Building the Kantorovich potential of four electrons on 6 sites of a square lattice

A finite lattice model has four electrons, at most two per site. The sites are A (0,0), B (2,0), C (0,1), D (1,1), E (2,1), F (1,2):

  A   B
  C D E
    F

The Coulomb pair energy 36/r is rounded to w = 36, 25, 18, 16 at squared distances r² = 1, 2, 4, 5. A pair on one site has w = 50. The mean occupations are ρ = A 1.6, B 0.5, C 0.85, D 0.5, E 0.3, F 0.25. A plan is a mixture of configurations (lists of occupied sites) with these means, and V is the least mean repulsion of any plan. No quantum state with these occupations has less.

The pair energies are
   A  B  C  D  E  F
A 50 18 36 25 16 16
B    50 16 25 36 16
C       50 36 18 25
D          50 36 36
E             50 25
F                50

Given any potential u on the sites, call a configuration's repulsion minus its sum of u its net energy. If c is the lowest of the 90 net energies, averaging gives V ≥ c + Σ u_i ρ_i. Start from the Hartree potential Σ_j w_ij ρ_j, rounded: u = A 141, B 95, C 138, D 128, E 98, F 93. The lowest are AACE, ABCD, with c = 172 − 141 − 141 − 138 − 98 = −346, so V ≥ −346 + 507.05 = 161.05.

If every lowest configuration has at most k electrons in a set S, but ρ(S) > k, raising u on S by δ gains δ(ρ(S) − k), until a fuller configuration ties. Each step scans many sets for an S with a large gain. It lists the configurations that are lowest, then one that ties with them soonest and its present net energy. A site written twice counts double, and is raised by 2δ.
1. S = F has ρ = 0.25 but gets none from AACE, ABCD. ABCF has 1 there, at 127 − 141 − 95 − 138 − 93 = −340, so δ = 6. Now u = (141, 95, 138, 128, 98, 99), c = −346, V ≥ 162.55.
2. S = ACDF has ρ = 3.2 but gets 3 from AACE, ABCD, ABCF. AADF has 4 there, at 168 − 141 − 141 − 128 − 99 = −341, so δ = 5. Now u = (146, 95, 143, 133, 98, 104), c = −361, V ≥ 163.55.
3. S = AB has ρ = 2.1 but gets 2 from AACE, AADF, ABCD, ABCF. AABD has 3 there, at 161 − 146 − 146 − 95 − 133 = −359, so δ = 2. Now u = (148, 97, 143, 133, 98, 104), c = −365, V ≥ 163.75.
4. S = AABCCDF has ρ = 6.15 but gets 6 from AABD, AACE, AADF, ABCD, ABCF. AACD has 7 there, at 208 − 148 − 148 − 143 − 133 = −364, so δ = 1. Now u = (150, 98, 145, 134, 98, 105), c = −371, V ≥ 163.9.

The lowest configurations can now be mixed into ρ, and such a plan attains the bound:
probability | configuration | repulsion | sum of u
0.3 | AACE | 50 + 36 + 16 + 36 + 16 + 18 = 172 | 543
0.2 | ABCD | 18 + 36 + 25 + 16 + 25 + 36 = 156 | 527
0.2 | ABCF | 18 + 36 + 16 + 16 + 16 + 25 = 127 | 498
0.15 | AACD | 50 + 36 + 25 + 36 + 25 + 36 = 208 | 579
0.1 | AABD | 50 + 18 + 25 + 18 + 25 + 25 = 161 | 532
0.05 | AADF | 50 + 25 + 16 + 25 + 16 + 36 = 168 | 539
Hence V = 0.3·172 + 0.2·156 + 0.2·127 + 0.15·208 + 0.1·161 + 0.05·168 = 163.9, which is 89.34 below the mean field, ½Σ_ij w_ij ρ_i ρ_j ≈ 253.24. Relative to that 89.34, the gap was 3.2% initially, 1.5% after step 1, 0.39% after step 2 and 0.17% after step 3.

Since c doesn't depend on ρ, the same u is a tangent bound for every other density:
charge moved | tangent bound | exact | an optimal plan
0.1 from D to C | 163.9 + 0.1·11 = 165 | 165.1 | 0.3 AACE + 0.25 ABCF + 0.2 AACD + 0.15 ABCD + 0.05 AABC + 0.05 AABD
0.3 from C to A | 163.9 + 0.3·5 = 165.4 | 165.4 | 0.4 AABD + 0.3 AACE + 0.1 AACF + 0.1 ABCF + 0.05 AACD + 0.05 AADF
0.3 from C to D | 163.9 − 0.3·11 = 160.6 | 161.65 | 0.35 ABCD + 0.2 AADF + 0.15 AACE + 0.15 AADE + 0.1 AABD + 0.05 ABCF
0.6 from A to E | 163.9 − 0.6·52 = 132.7 | 149.15 | 0.35 ABCE + 0.35 ACDE + 0.15 ABDF + 0.1 ACEF + 0.05 ACEE